Order of two Bloch levels at Γ in a hexagonal lattice with plane group p31m

A particle in the infinite continuum has H = −∇² + V, with

V = 0.3 C₁ − 0.3 C₂ + 0.2 C₃
C₁ = cos(2x − y) + cos(x − 2y) + cos(x + y)
C₂ = sin(2x − y) − sin(x − 2y) − sin(x + y)
C₃ = sin(3x − 2y) + sin(3x − y) − sin(2x − 3y) − sin(2x + y) − sin(x − 3y) − sin(x + 2y)

The coordinates are the phases bᵢ·r of the cell's reciprocal basis, so ∇² = ∂x² + ∂x∂y + ∂y², with energies in units of ħ²b₁²/2m. Reciprocal vectors G = (h, j) have integer entries, and |G|² = h² + hj + j².

At Bloch vector k = (0, 0), sector A is even under (x, y) → (−x, −x + y) and (y, x). Sector B is odd under (−x, −x + y) and (y, x). Bound their lowest levels, E_A and E_B, and Δ = E_B − E_A.

Bounds are rounded outwards (lower ones down, upper ones up), and each term in a sum's upper bound is rounded up. Percentages, and bounds on Δ for this V, come from the printed numbers.

Term by term V ≥ −(0.3×3 + 0.3×3 + 0.2×6) = −3, and subdividing the cell proves V ≥ v = −1.58.

Sector A has symmetrized waves of kinetic energy 0, 1, 3, …, of which four are needed.

function | kinetic energy t | mean square
f₁ = 1 | 0 | 1
f₂ = cos(2x − y) + cos(x − 2y) + cos(x + y) | 3 | 3/2
f₃ = sin(2x − y) − sin(x − 2y) − sin(x + y) | 3 | 3/2
f₄ = sin(3x − 2y) + sin(3x − y) − sin(2x − 3y) − sin(2x + y) − sin(x − 3y) − sin(x + 2y) | 7 | 3

C₁f₁ = f₂
C₂f₁ = f₃
C₃f₁ = f₄
Vf₁ = 0.3 f₂ − 0.3 f₃ + 0.2 f₄

So f₁ has energy θ = 0, and squared couplings (after normalization) w₂ = 0.3²×(3/2) = 0.135, w₃ = 0.3²×(3/2) = 0.135 and w₄ = 0.2²×3 = 0.12. Orthogonal to f₁, H ≥ t + v ≥ 1 − 1.58 = −0.58. By the Schur complement, any E below −0.58 with Σ w/(t + v − E) ≤ θ − E is a lower bound. At E = −0.59 the sum is 0.27/2.01 + 0.12/6.01 ≤ 0.135 + 0.020 = 0.155, and θ − E = 0.59, so E_A ≥ −0.59. Temple's inequality gives nothing from f₁, since −0.58, the bound on the sector's second level, doesn't exceed θ. V averages 0.3 in f₂, so f₁ + u f₂ has energy (0.9 u + 4.95 u²)/(1 + 1.5 u²), and u = −0.09 gives E_A ≤ −0.04.

Sector B starts at t = 1, 4, 7, …, of which five are needed.

function | t | mean square
g₁ = sin x − sin y − sin(x − y) | 1 | 3/2
g₂ = sin 2x − sin 2y − sin(2x − 2y) | 4 | 3/2
g₃ = cos(3x − 2y) − cos(3x − y) − cos(2x − 3y) + cos(2x + y) + cos(x − 3y) − cos(x + 2y) | 7 | 3
g₄ = sin(3x − 2y) − sin(3x − y) + sin(2x − 3y) − sin(2x + y) − sin(x − 3y) + sin(x + 2y) | 7 | 3
g₅ = cos(4x − 3y) − cos(4x − y) − cos(3x − 4y) + cos(3x + y) + cos(x − 4y) − cos(x + 3y) | 13 | 3

C₁g₁ = g₁ − g₂ − (1/2) g₄
C₂g₁ = (1/2) g₃
C₃g₁ = −(1/2) g₃ + (1/2) g₅
Vg₁ = 0.3 g₁ − 0.3 g₂ − 0.25 g₃ − 0.15 g₄ + 0.1 g₅

Here θ = 1 + 0.3 = 1.3, and w₂ = 0.3² = 0.09, w₃ = 0.25²×2 = 0.125, w₄ = 0.15²×2 = 0.045 and w₅ = 0.1²×2 = 0.02. E must stay below 4 − 1.58 = 2.42. At E = 1.18 the sum is 0.09/1.24 + 0.17/4.24 + 0.02/10.24 ≤ 0.073 + 0.041 + 0.002 = 0.116, and θ − E = 0.12, so E_B ≥ 1.18. Temple's inequality, with variance Σw = 0.28, gives 1.3 − 0.28/1.12 ≥ 1.05. V averages 0 in g₂, so g₁ + u g₂ has energy (1.3 − 0.6 u + 4 u²)/(1 + u²), and u = 0.11 gives E_B ≤ 1.27.

So far 1.22 ≤ Δ ≤ 1.86, which already puts A lower. Now let P project on a sector's n functions of least kinetic energy, listed above or not. Ritz's upper bound ignores the rest. Schur's lower bound keeps the couplings to them, but lowers V to −1.58 among them. Aronszajn's lowers W = V + 1.58 ≥ 0 to WP(PWP)⁻¹PW, and also bounds the second level, which Temple's inequality needs.

sector | n | Ritz (upper) | Schur | Aronszajn | Temple | (upper − best lower)/splitting | time
A | 1 | 0.00 | −0.59 | −0.59 | no bound | 44% | 2 ms
A | 4 | −0.098 | −0.124 | −0.123 | −0.208 | 1.9% | 3 ms
A | 10 | −0.11789 | −0.11825 | −0.11824 | −0.12148 | 0.026% | 3 ms
A | 22 | −0.11821453 | −0.11821473 | −0.11821473 | −0.11821907 | 1.5×10⁻⁵% | 3 ms
B | 1 | 1.30 | 1.18 | 1.19 | 1.07 | 8.1% | 2 ms
B | 4 | 1.2346 | 1.2326 | 1.2326 | 1.2272 | 0.15% | 3 ms
B | 10 | 1.232865 | 1.232851 | 1.232851 | 1.232759 | 0.0010% | 3 ms

Hence 1.35106553 ≤ Δ ≤ 1.35107973, and A is lower. Among all the levels at this k (uncertified), E_A is band 1 and E_B is band 7.

First-order perturbation theory gives Δ = 1.3. Second order gives 0 − 0.27/3 − 0.12/7 ≈ −0.1071 for A, which is provably too high, by about 0.82% of |Δ|. For B it gives 1.3 − 0.09/3 − 0.17/6 − 0.02/12 ≈ 1.2400, which is provably too high, by about 0.53% of |Δ|.

By Hellmann–Feynman, ⟨C⟩ is a level's slope in that term's amplitude. Every term has mean 0 in f₁. The means in the converged states are uncertified, and the last column is proved.

term | mean in state A | in g₁ | in state B | Δ without the term
C₁ | −0.30 | 1 | 0.72 | [1.04, 1.05]
C₂ | 0.39 | 0 | 0.11 | [1.31, 1.32]
C₃ | −0.20 | 0 | −0.12 | [1.34, 1.35]